A quantum dot of 21 unit cubes in three layers

Layer 1:
· · · · ·
A B · C ·
· D · · ·
· · · · ·
· · · · ·

Layer 2:
· · E · ·
F G H I J
· K L · ·
M N · · ·
O · · · ·

Layer 3:
· P Q · ·
R S T U ·
· · · · ·
· · · · ·
· · · · ·

Layers are stacked along z, with x to the right and y up the page. Bound the lowest eigenvalue λ of the continuum −∇² in the union of A to U, with ψ = 0 on its surface. Which shared faces matter most to the lower bound?

Bounds are rounded outwards (lower ones down, upper ones up). Gaps and losses come from the printed bounds.

Enlarging the dot lowers λ, so the enclosing 5×5×3 box gives λ ≥ π²(1/25 + 1/25 + 1/9) ≥ 1.886. The ball of the same volume 21, with a radius just under 1.7115, lies lower too (Faber–Krahn), so λ ≥ π²/1.7115² ≥ 3.369. Along a wall-to-wall chord of length ℓ, the kinetic energy is at least π²/ℓ² per unit probability. Summed over the axis-parallel chords through a point, 1/ℓ² is 1/25 + 1/9 + 1/9 = 59/225 in G; 1/25 + 1/9 + 1/4 = 361/900 in H; 1/16 + 1/9 + 1/4 = 61/144 in S; 1/16 + 1/4 + 1/4 = 9/16 in T; 1/9 + 1/4 + 1/4 = 11/18 in B and K; 1/4 + 1/4 + 1/4 = 3/4 in Q; and no less in A, C, D, E, F, I, J, L, M, N, O, P, R and U. So λ ≥ 59π²/225 ≥ 2.588.

A plane section, which costs at least its own lowest level (certified separately), can replace two of the chords. Each cube then pays for its section and for the chord normal to it.

normal | sections and their lower bounds | a cheapest cube | λ ≥
x | BDGKNPS 4.45; EHLQT 4.69; AFR, CIU 10.96; MO 12.33; J 19.73 | G: 4.45 + π²/25 | 4.84
y | ABCFGHIJRSTU 2.50; DKL, EPQ 9.58; MN 12.33; O 19.73 | G: 2.50 + π²/9 | 3.59
z | EFGHIJKLMNO 3.99; PQRSTU 4.48; ABD 9.58; C 19.73 | F: 3.99 + π²/9 | 5.08

The inscribed 4×1×2 box FGHIRSTU gives λ ≤ 21π²/16 ≤ 12.96. A better trial state mixes the normalized ground states of four boxes, each extended by zero: u₁ on FGHIRSTU (4×1×2, level 12.96), u₂ on EHQT (1×2×2, level 14.81), u₃ on GHKL (2×2×1, level 14.81) and u₄ on PQST (2×2×1, level 14.81). Where they overlap, (∫uᵢuⱼ, ∫∇uᵢ·∇uⱼ) is (0.347, 1.94) for u₁u₂; (0.305, 1.70) for u₁u₃ and u₁u₄; (0.114, 0.283) for u₂u₃; (0.360, 2.67) for u₂u₄. These are rounded to the safe side, and ψ = 10u₁ + 6u₂ + 5u₃ + 5u₄ has ∫ψ² ≥ 317.08 and ∫|∇ψ|² ≤ 3319.64, so λ ≤ 10.47.

Hersch's method gives each shared face its own number p, and adds p∫ψ² over that face to the energy on one side and −p∫ψ² on the other, which changes nothing in total. Each cube then separates into intervals with these Robin coefficients at their ends (∞ at walls), and λ is at least the lowest cube's level. The table gives each interval's two coefficients and its ground state, with rounded constants and coordinates measured within the cube, and adds up the exact levels, each rounded down.

cube | x ends: ground state | y | z | level ≥
A | (∞, −2): sinh(1.92x) | (∞, ∞): sin(πy) | (∞, −0.5): sin(1.17z) | −3.67 + 9.86 + 1.35 = 7.54
B | (2, ∞): sin(2.29(1−x)) | (0.6, ∞): sin(1.88(1−y)) | (∞, −1.4): sinh(1.14z) | 5.23 + 3.53 − 1.31 = 7.45
C | (∞, ∞): sin(πx) | (∞, ∞): sin(πy) | (∞, −3.5): sinh(3.49z) | 9.86 + 9.86 − 12.21 = 7.51
D | (∞, ∞): sin(πx) | (∞, −0.6): sin(1.05y) | (∞, −2): sinh(1.92z) | 9.86 + 1.10 − 3.67 = 7.29
E | (∞, ∞): sin(πx) | (−1.8, ∞): sinh(1.68(1−y)) | (∞, −0.8): sin(0.759z) | 9.86 − 2.82 + 0.57 = 7.61
F | (∞, −1.9): sinh(1.80x) | (∞, ∞): sin(πy) | (0.5, 0.4): cos(0.914z − 0.50) | −3.24 + 9.86 + 0.83 = 7.45
G | (1.9, 0): cos(1.06(1−x)) | (1.5, ∞): sin(2.17(1−y)) | (1.4, 0.4): cos(1.19z − 0.87) | 1.12 + 4.72 + 1.41 = 7.25
H | (0, 2.1): cos(1.09x) | (1.7, 1.8): cos(1.64y − 0.80) | (∞, 0.5): sin(1.84z) | 1.19 + 2.67 + 3.37 = 7.23
I | (−2.1, 3.5): sinh(2.08(1−x) + 0.69) | (∞, ∞): sin(πy) | (3.5, 0.2): sin(1.35z + 0.37) | −4.35 + 9.86 + 1.82 = 7.33
J | (−3.5, ∞): sinh(3.49(1−x)) | (∞, ∞): sin(πy) | (∞, ∞): sin(πz) | −12.21 + 9.86 + 9.86 = 7.51
K | (∞, 1): sin(2.03x) | (2.9, −1.5): sinh(1.45y + 0.55) | (2, ∞): sin(2.29(1−z)) | 4.11 − 2.09 + 5.23 = 7.25
L | (−1, ∞): (1−x) | (∞, −1.7): sinh(1.55y) | (∞, ∞): sin(πz) | −2.42 + 9.86 = 7.44
M | (∞, −3): sinh(2.98x) | (3.5, ∞): sin(2.52(1−y)) | (∞, ∞): sin(πz) | −8.91 + 6.34 + 9.86 = 7.29
N | (3, ∞): sin(2.46(1−x)) | (∞, −2.9): sinh(2.88y) | (∞, ∞): sin(πz) | 6.03 − 8.31 + 9.86 = 7.58
O | (∞, ∞): sin(πx) | (∞, −3.5): sinh(3.49y) | (∞, ∞): sin(πz) | 9.86 − 12.21 + 9.86 = 7.51
P | (∞, −1): x | (−1.7, ∞): sinh(1.55(1−y)) | (∞, ∞): sin(πz) | −2.42 + 9.86 = 7.44
Q | (1, ∞): sin(2.03(1−x)) | (−1.2, ∞): sinh(0.790(1−y)) | (0.8, ∞): sin(1.96(1−z)) | 4.11 − 0.63 + 3.83 = 7.31
R | (∞, −2.1): sinh(2.03x) | (∞, ∞): sin(πy) | (−0.4, ∞): sin(1.26(1−z)) | −4.12 + 9.86 + 1.59 = 7.33
S | (2.1, −0.3): sin(0.847x + 0.38) | (∞, 1.7): sin(2.22y) | (−0.4, ∞): sin(1.26(1−z)) | 0.71 + 4.94 + 1.59 = 7.24
T | (0.3, 2.2): sin(1.28(1−x) + 0.53) | (∞, 1.2): sin(2.09y) | (−0.5, ∞): sin(1.17(1−z)) | 1.62 + 4.37 + 1.35 = 7.34
U | (−2.2, ∞): sinh(2.14(1−x)) | (∞, ∞): sin(πy) | (−0.2, ∞): sin(1.43(1−z)) | −4.58 + 9.86 + 2.05 = 7.33

Hence λ ≥ 7.23, set by H, which beats the planes' 5.08. Subdividing tightens this. Each row below uses the optimal p on its grid for the lower bound, and Rayleigh–Ritz with piecewise triquadratic functions for the upper one. Graded parts grow as 1:3:5 from both ends.

parts per side | numbers p | functions | lower | upper | gap/upper | time
1 | 28 | 57 | 7.31 | 8.95 | 18% | 9 ms
2 equal | 364 | 843 | 7.77 | 8.74 | 11% | 40 ms
4 equal | 3472 | 8631 | 8.17 | 8.65 | 5.5% | 0.6 s
4 graded | 3472 | 8631 | 8.28 | 8.62 | 3.9% | 0.7 s
6 graded | 12348 | 31427 | 8.42 | 8.60 | 2.1% | 6.7 s

The undivided cubes give 7.316 with optimal p. Here one face at a time is held at p = 0, a plain Neumann cut, and the others are re-optimized.

face | size of its best p | λ ≥ | loss
G–K | 1.48 | 6.753 | 0.563
E–H | 1.86 | 6.949 | 0.367
H–L | 1.71 | 6.960 | 0.356
P–S | 1.77 | 7.019 | 0.297
H–I | 2.11 | 7.028 | 0.288
F–G | 1.95 | 7.043 | 0.273
Q–T | 1.19 | 7.070 | 0.246
D–K | 1.95 | 7.078 | 0.238
B–G | 1.50 | 7.079 | 0.237
T–U | 2.20 | 7.109 | 0.207
H–T | 0.52 | 7.185 | 0.131
R–S | 2.08 | 7.206 | 0.110
K–L | 1.03 | 7.210 | 0.106
A–B | 2.06 | 7.218 | 0.098

No other face costs more than the last row. The largest p, 3.53 at C–I (tied with two others), isn't the most needed: its two cubes hold 1.7% of the best trial state, and those of G–K hold 26%.